Is there a gap in a qubit chain with the moves 001 ↔ 010 ↔ 100 and 011 ↔ 110?

Each site of an infinite chain has the states |0⟩, |1⟩, and H = Σhᵢ, where hᵢ acts on 3 consecutive sites as P₁ + P₂ + 2P₃, with orthogonal projectors on
P₁: 3|001⟩ − |010⟩ − |100⟩
P₂: 2|011⟩ + |110⟩
P₃: |101⟩
Bound Δ, the infimum of the positive spectrum over all finite defects and domain walls between zero-energy states.

All bounds are rounded outwards (lower ones down, upper ones up). The percentage width comes from the printed bounds, as does the percentage after “at least”, which is rounded down.

The moves conserve the count N(1). Up to period 3, the repeating patterns on which no term acts are 0 and 1.

Upper bounds. H maps a finite defect in such patterns only to other shapes and positions of it, and any positive level among these is at least Δ (z is the Bloch phase per step, tried at ±1). A search of hundreds of defects for low levels gave these examples:
- …111 0 111… only hops, in steps of 2. On it 5H = 15 + 2z + 2z⁻¹. At z = −1 this is 11/5.
- …000 1 000… only hops, in steps of 1. On it 11H = 11 − 2z − 2z⁻¹ − 3z² − 3z⁻². At z = 1 this is 1/11.

On 4 sites, h₁+h₂ splits the strings on which it acts into connected classes:
0001 0010 0100 1000: [[9,−3,−3,0], [−3,10,−2,−3], [−3,−2,2,1], [0,−3,1,1]]/11, eigenvalues 0 (×2), 9/11, 13/11
0011 0101 0110 1001 1010 1100: [[89,−15,22,−15,0,0], [−15,115,0,5,0,0], [22,0,55,0,0,22], [−15,5,0,50,−15,−15], [0,0,0,−15,115,5], [0,0,22,−15,5,16]]/55, eigenvalues 0.00469, 0.857, 0.966, 1.73, …
0111 1101: [[4,2], [2,11]]/5, characteristic polynomial 5x² − 15x + 8, eigenvalues (15 − √65)/10, (15 + √65)/10
1011 1110: [[14,2], [2,1]]/5, characteristic polynomial 5x² − 15x + 2, eigenvalues (15 − √185)/10, (15 + √185)/10

On 5 sites, h₁+h₂+h₃ has these classes:
00001 00010 00100 01000 10000: [[9,−3,−3,0,0], [−3,10,−2,−3,0], [−3,−2,11,−2,−3], [0,−3,−2,2,1], [0,0,−3,1,1]]/11, characteristic polynomial x²(11x − 14)(121x² − 209x + 80), eigenvalues 0 (×2), (19 − √41)/22, (19 + √41)/22, 14/11
the 10 strings connected to 00011: eigenvalues 0.00493, 0.608, 0.690, 1.11, …
the 10 strings connected to 00111: eigenvalues 0.139, 0.780, 0.964, 1.38, …
01111 11011 11110: [[4,2,0], [2,15,2], [0,2,1]]/5, characteristic polynomial 25x³ − 100x² + 71x − 8, eigenvalues 0.139, 0.738, 3.12
10111 11101: [[14,2], [2,11]]/5, eigenvalues 2, 3

Lower bounds. Let εₘ be the least nonzero level of m consecutive terms with open ends. Terms more than 2 apart commute, so their products are ≥ 0, and ‖h‖ ≤ 2. Squaring the block and adding its translates, as Knabe did, then gives Δ ≥ (mεₘ − 2² × 2)/(m − 2), which no length below makes positive. More flexibly, a semidefinite program makes Σᵢⱼhᵢhⱼ/(m − |i − j|) − γΣhᵢ/m + Y⊗1 − 1⊗Y ≥ 0 on the block, where Y acts on the excited states of m − 1 terms, within each class of strings that they connect. Over all translates Y cancels and only distant products are missing, so H² ≥ γH and Δ ≥ γ.
m | largest matrix | εₘ ≥ | in the class of | unknowns in Y | γ | seconds
3 | 10 | 0.00493 | 00011 | 30 | fails (≈ −0.12) | 0.02
4 | 20 | 0.00502 | 000011 | 125 | 0.0909090 | 0.04
5 | 35 | 0.00499 | 0000011 | – | not run | <0.01
6 | 70 | 0.00496 | 00000011 | – | not run | 0.02
7 | 126 | 0.00495 | 000000011 | – | not run | 0.04
8 | 252 | 0.00493 | 0000000011 | – | not run | 0.1

What mattered at m = 4. Each version of that inequality is limited by a worst block state (uncertified), whose products at distance 0, 1, … add up to about the best γ, in units of its energy. With Y = 0 it has 38, 52, 9, 1% of its energy on successive terms, whereas Y forces equal shares.
version | % of its energy in the leading parts of h | products by distance | γ
Y = 0 | P₂: 60, P₃: 38, P₁: 2 | 1.381, −1.298, −0.482, 0.025 | none
no products beyond distance 2 | P₂: 61, P₃: 30, P₁: 9 | 1.2967, −0.9487, −0.3318 | 0.0161
full | P₁: 100 | 1.0000, −0.3636, −0.5455, ≈0 | 0.0909090

So 0.0909090 ≤ Δ ≤ 1/11, a width of under 0.001% of the upper bound. The level ε₈ ≤ 0.00494, with 39, 53, 6, 2, <1, <1, ≈0, ≈0% of its energy on successive terms, lies at least 94% below Δ: the ends put it inside the bulk gap.